Ten spin-½ electrons on Haldane's sphere at 2l = 9 with V₀ repulsion, total spin 4

N = 10 spin-½ electrons share the 10 orbitals of one Landau level on a sphere, a finite shell with l = 9/2. That is the value 2l = N − 1 of the ferromagnetic ν = 1 state. With n_m the number of pairs of angular momentum 2l − m (spin triplets for odd m, singlets otherwise), and Haldane's pseudopotentials V_m as coefficients,
H = n₀.
Bound the lowest energy E with total spin S = 4.

After allowing for any numerical error, bounds are rounded outwards (lower ones down, upper ones up), and the certificate's constant down. Gaps come from the printed numbers, and the shares of the excess are rounded to sum to 100%.

The 10 numbers n_m ≥ 0 sum to 45, of which S(S + 1)/2 + 3N(N − 2)/8 = 40 are triplets. Spread evenly over the pair states they give 1.7273, the mean energy of all 99 states with S = S_z = 4. The best S = 4 vector in 10 occupation states (40 ms) gives E ≤ 0.3455. Gaps to the upper bound are given as shares of the 1.3818 gained below that mean.

Minimizing ⟨H⟩ over mean n_m, under conditions that every state obeys, bounds E from below. The rank-k density multipole has the square G_k = 10 + 2 Σ R_k(m) n_m ≥ 0, where the 6j symbol in R_k(m) = 10(−1)^m{9/2 9/2 9−m; 9/2 9/2 k} makes it a polynomial in x = (9 − m)(10 − m)/49.5 − 1: R₁ = x, R₂ = (99 x² + 2 x − 33)/64. The spin density gives G′_k = 30 + 2 (Σ_triplet − 3 Σ_singlet) R_k n_m ≥ 0.
The G_k with k ≤ 6 leave the bound at the trivial 0.
With G₁, …, G₈ alone, the minimum 0.0002 has n₀ ≈ 0.000206, n₁ ≈ 17.00, n₂ ≈ 0.0278, n₃ = 283/22, n₄ = 6/13, n₅ ≈ 7.87, n₆ ≈ 2.06, n₇ = 25/11 and n₈ = 27/11, where R₈ ≈ 0.0002, −0.003, 0.021, −0.087, 0.238, −0.434, 0.490, −0.182, −0.455 and G₁ = G₂ = G₃ = G₄ = G₅ = G₆ = G₇ = G₈ = 0.
Each row gives the bound, and the multipole that its minimum violates most (relative to its constant term), both from unrounded n_m.
conditions | E ≥ | gap | worst multipole | time
G_k, k ≤ 6 | 0.0000 | 25% | G′₂ = −2.6 | 2 ms
G_k, k ≤ 8 | 0.0002 | 25% | G′₂ = −1.8 | 3 ms
all G_k, G′_k | 0.0004 | 25% | all ≥ 0 | 7 ms

A rounded certificate for the full linear program subtracts
0.2332 G₁ + 0.2592 G₂ + 0.1953 G₃ + 0.1075 G₄ + 0.0436 G₅ + 0.0126 G₆ + 0.0022 G₇ + 0.0001 G′₂ − 0.0006 (triplets − 40)
from H, leaving the constant −8.563000 and pair energies ≥ 0.190235. So E ≥ 45·0.190235 − 8.563000 ≥ −0.0025. The best trial state's excess of 0.3480 over that sits, by unrounded values, in G₃ (27%), G₄ (25%), G₂ (18%), G₅ (15%), G₆ (6%) and G₁ (6%), with the other 3% in smaller terms. The unrounded certificate, which isn't printed, proves the stronger 0.0004.

For cubic O, O†O + OO† has no three-body part, so it constrains the n_m too. Its positivity for O = a†a†a† (T1: 22 blocks up to 3×3, 50 ms) gives 0.2318 (gap 8.2%). Adding O = a†a†a (T2: 27 blocks up to 10×10, 0.1 s) gives 0.2800 (gap 4.7%). In all, 0.2800 ≤ E ≤ 0.3455, with the lower bound from the run with T2, whose own certificate isn't printed.

The mean n_m at each optimum, and the structure factor from all the unrounded n_m (uncertified):
m | x | spread evenly | linear program | + T1, T2 | best trial
0 | 0.82 | 1.73 | 0.0004 | 0.28 | 0.35
1 | 0.45 | 15.11 | 16.99 | 16.25 | 16.07
2 | 0.13 | 1.36 | 0.05 | 1.10 | 1.30
3 | −0.15 | 11.56 | 12.80 | 11.63 | 11.50
4 | −0.39 | 1.00 | 0.60 | 1.43 | 1.53
5 | −0.60 | 8.00 | 7.69 | 7.50 | 7.56
6 | −0.76 | 0.64 | 2.14 | 1.44 | 1.23
7 | −0.88 | 4.44 | 2.39 | 3.84 | 4.06
8 | −0.96 | 0.27 | 2.22 | 0.74 | 0.59
9 | −1.00 | 0.89 | 0.13 | 0.77 | 0.80
G_k/10 for k = 1, …, 9, linear program: 0, 0, 0, 0, 0, 0, 0, 0.07, 0.99.
+ T1, T2: 0.002, 0.03, 0.03, 0.06, 0.10, 0.15, 0.19, 0.30, 0.43.
Best trial: 0.01, 0.02, 0.05, 0.08, 0.12, 0.17, 0.23, 0.29, 0.36.

The same conditions, spin by spin:
S | E ≥ | E ≤
0 | 0.8400 | 1.3342
1 | 0.7840 | 1.1405
2 | 0.6720 | 0.9131
3 | 0.5040 | 0.6490
4 | 0.2800 | 0.3455
5 | 0.0000 | 0.0001
So the ground state has S = 5.